Sums of squares for the gap of a qutrit chain with a matrix-product ground state

On an infinite chain with the states |0⟩, |1⟩, |2⟩, Ω has amplitudes ⋯A(s₁)A(s₂)⋯, where
A(0) = [[0,0,2], [0,0,0], [2,0,0]]
A(1) = [[0,0,0], [0,0,0], [0,0,3]]
A(2) = [[0,0,0], [0,0,2], [0,3,0]]
In H = Σhᵢ, each h projects 3 adjacent sites on the kernel of their density matrix in Ω. Bound the bulk gap Δ.

All bounds are rounded outwards (lower ones down, upper ones up). The percentage width comes from the printed bounds, as does the percentage after “at least”, which is rounded down.

The entries of A(s₁)A(s₂)A(s₃) give the 3-site states that occur in Ω:
(1,1): 12|010⟩
(1,2): 18|012⟩
(1,3): 8|000⟩ + 18|011⟩ + 12|022⟩
(2,1): 12|210⟩
(2,2): 18|212⟩
(2,3): 8|200⟩ + 18|211⟩ + 12|222⟩
(3,1): 8|000⟩ + 18|110⟩ + 12|220⟩
(3,2): 12|002⟩ + 27|112⟩ + 18|222⟩
(3,3): 12|001⟩ + 12|100⟩ + 27|111⟩ + 18|122⟩ + 18|221⟩
They span 9 of 27 dimensions. Products of length 2 span all 3×3 matrices and 3 sites have exactly 9 zero-energy states. So on any longer stretch those differ only by their end indices, and Ω is the infinite chain's only one. The range of h, split into the parts P that it does not mix, is the orthogonal complement, spanned by these orthogonal vectors (squared norms in brackets):
P₁: φ₁ = |020⟩ (1); φ₂ = |021⟩ (1); φ₃ = |101⟩ (1); φ₄ = |102⟩ (1); φ₅ = |120⟩ (1); φ₆ = |121⟩ (1); φ₇ = |201⟩ (1); φ₈ = |202⟩ (1)
P₂: φ₉ = 2|011⟩ − 3|022⟩ (13); φ₁₀ = 2|110⟩ − 3|220⟩ (13); φ₁₁ = 39|000⟩ − 12|011⟩ − 8|022⟩ − 12|110⟩ − 8|220⟩ (1937)
P₃: φ₁₂ = |001⟩ − |100⟩ (2); φ₁₃ = |122⟩ − |221⟩ (2); φ₁₄ = 3|001⟩ + 3|100⟩ − 2|122⟩ − 2|221⟩ (26); φ₁₅ = 18|001⟩ + 18|100⟩ − 52|111⟩ + 27|122⟩ + 27|221⟩ (4810)
P₄: φ₁₆ = 2|112⟩ + 2|211⟩ − 3|222⟩ (17); φ₁₇ = 9|002⟩ − 4|112⟩ − 9|200⟩ + 4|211⟩ (194); φ₁₈ = 51|002⟩ − 12|112⟩ + 51|200⟩ − 12|211⟩ − 16|222⟩ (5746)

The transfer map E(X) = ΣA(s)XA(s)ᵀ is [[0,0,4], [0,0,4], [4,9,9]] on X₁₁,X₂₂,X₃₃, 0 on X₁₂ (likewise transposed), [[0,4], [4,0]] on X₁₃,X₃₁ and [[0,6], [6,0]] on X₂₃,X₃₂. From (x + 6)(x + 4)²x³(x − 4)(x − 6)(x − 13) = 0 its top eigenvalue is λ = 13, with left eigenvector L = diag(4, 9, 13) and right R = diag(4, 4, 13). The next in modulus is 6, so the correlation length is 1.29.

Upper bound. Superpose, with phases zˣ = e^(ikx), the states in which site x has B in place of A, where B(0) = 0, B(1) = 0, B(2) = e₃₃ in matrix units eᵢⱼ. A term of H feels only the copies with B under it, and each φ with N ≠ 0 contributes:
φ | N = ⟨φ|BAA + zABA + z²AAB⟩ | tr(N†LNR)/‖φ‖²
φ₁ | 4ze₁₁ | 256
φ₂ | 6ze₁₃ | 1872
φ₅ | 6ze₃₁ | 1872
φ₆ | 9ze₃₃ | 13689
φ₉ | −18ze₁₂ | 5184/13
φ₁₀ | −12ze₂₁ | 5184/13
φ₁₁ | −48ze₁₂ − 32ze₂₁ | 38.06
φ₁₃ | −6ze₂₃ + 9ze₃₂ | 4212
φ₁₄ | −12ze₂₃ − 18ze₃₂ | 1296
φ₁₅ | 162ze₂₃ + 243ze₃₂ | 1277
φ₁₆ | −18ze₂₂ | 11664/17
φ₁₈ | −96ze₂₂ | 57.74
The sum 26053, over λ³tr(LR) = 485537, is the energy per site: 0.05366 at k = 0. Copies 0,1,2,3 sites apart overlap by 1/17, 0, 36/2873, 0, and the Fourier sum of all overlaps is the squared norm per site, 205/2261. So Δ ≤ 0.592. The single mode Σₓe^(ikx)(Oₓ − ⟨O⟩)Ω with O = |2⟩⟨1| and k = 0 gives 0.592. Optimizing B on 1, 2, 3, 4 sites (18, 54, 162, 486 parameters, 2 s) gives Δ ≤ 0.5918, 0.5918, 0.5916, 0.5916 at k = 0.

A short certificate, checked exactly, is M = 0.5{h₁,h₂} + 0.5{h₂,h₃} + {h₁,h₃} + ΣᵢΣ_P aᵢ(P) Pᵢ ≥ 0, where h = ΣP:
P | a₁, a₂, a₃ | 1 − Σa
P₁, P₃ | 0.2, 0.05, 0.22 | 0.53
P₂ | 0.5, −0.61, 0.58 | 0.53
P₄ | 0.2, 0.1, 0.17 | 0.53
The anticommutators have total weight 1 at each distance up to 2, as in H², and farther terms commute and have products ≥ 0. So the translates of M add up to at most H² − 0.53H, and Δ ≥ 0.53.

Lower bounds. Let εₘ be the least nonzero level of m consecutive terms with open ends. Terms more than 2 apart commute, so their products are ≥ 0, and ‖h‖ ≤ 1. Squaring the block and adding its translates, as Knabe did, then gives Δ ≥ (mεₘ − 2²)/(m − 2), which no length below makes positive. More flexibly, a semidefinite program makes Σᵢⱼhᵢhⱼ/(m − |i − j|) − γΣhᵢ/m + Y⊗1 − 1⊗Y ≥ 0 on the block, where Y acts on the excited states of m − 1 terms, within each class of strings that they connect. Over all translates Y cancels and only distant products are missing, so H² ≥ γH and Δ ≥ γ.
m | largest matrix | εₘ ≥ | unknowns in Y | γ | seconds
3 | 29 | 0.7278 | 228 | 0.5820 | 0.3
4 | 87 | 0.7618 | 1714 | 0.5881 | 3
5 | 181 | 0.6644 | – | not run | 0.2

What mattered at m = 4. Each version of that inequality is limited by a worst block state (uncertified), whose products at distance 0, 1, … add up to about the best γ, in units of its energy.
version | % of its energy in the leading parts of h | products by distance | γ
Y = 0 | P₁: 71, P₃: 15, P₂: 11, P₄: 3 | 1.000, −0.001, −0.475, 0.001 | 0.524
no products beyond distance 2 | P₁: 66, P₃: 27, P₂: 4, P₄: 3 | 1.000, −0.001, −0.413 | 0.5854
full | P₁: 66, P₃: 28, P₂: 3, P₄: 3 | 1.000, −0.001, −0.412, 0.001 | 0.5881
The best trial state puts 68, 3, 26, 3% of its energy in P₁, P₂, P₃, P₄.

So 0.5881 ≤ Δ ≤ 0.5916, a width of 0.59% of the upper bound. The level ε₅ exceeds Δ by at least 12%. A ring of 9 sites has gap 0.591 (uncertified).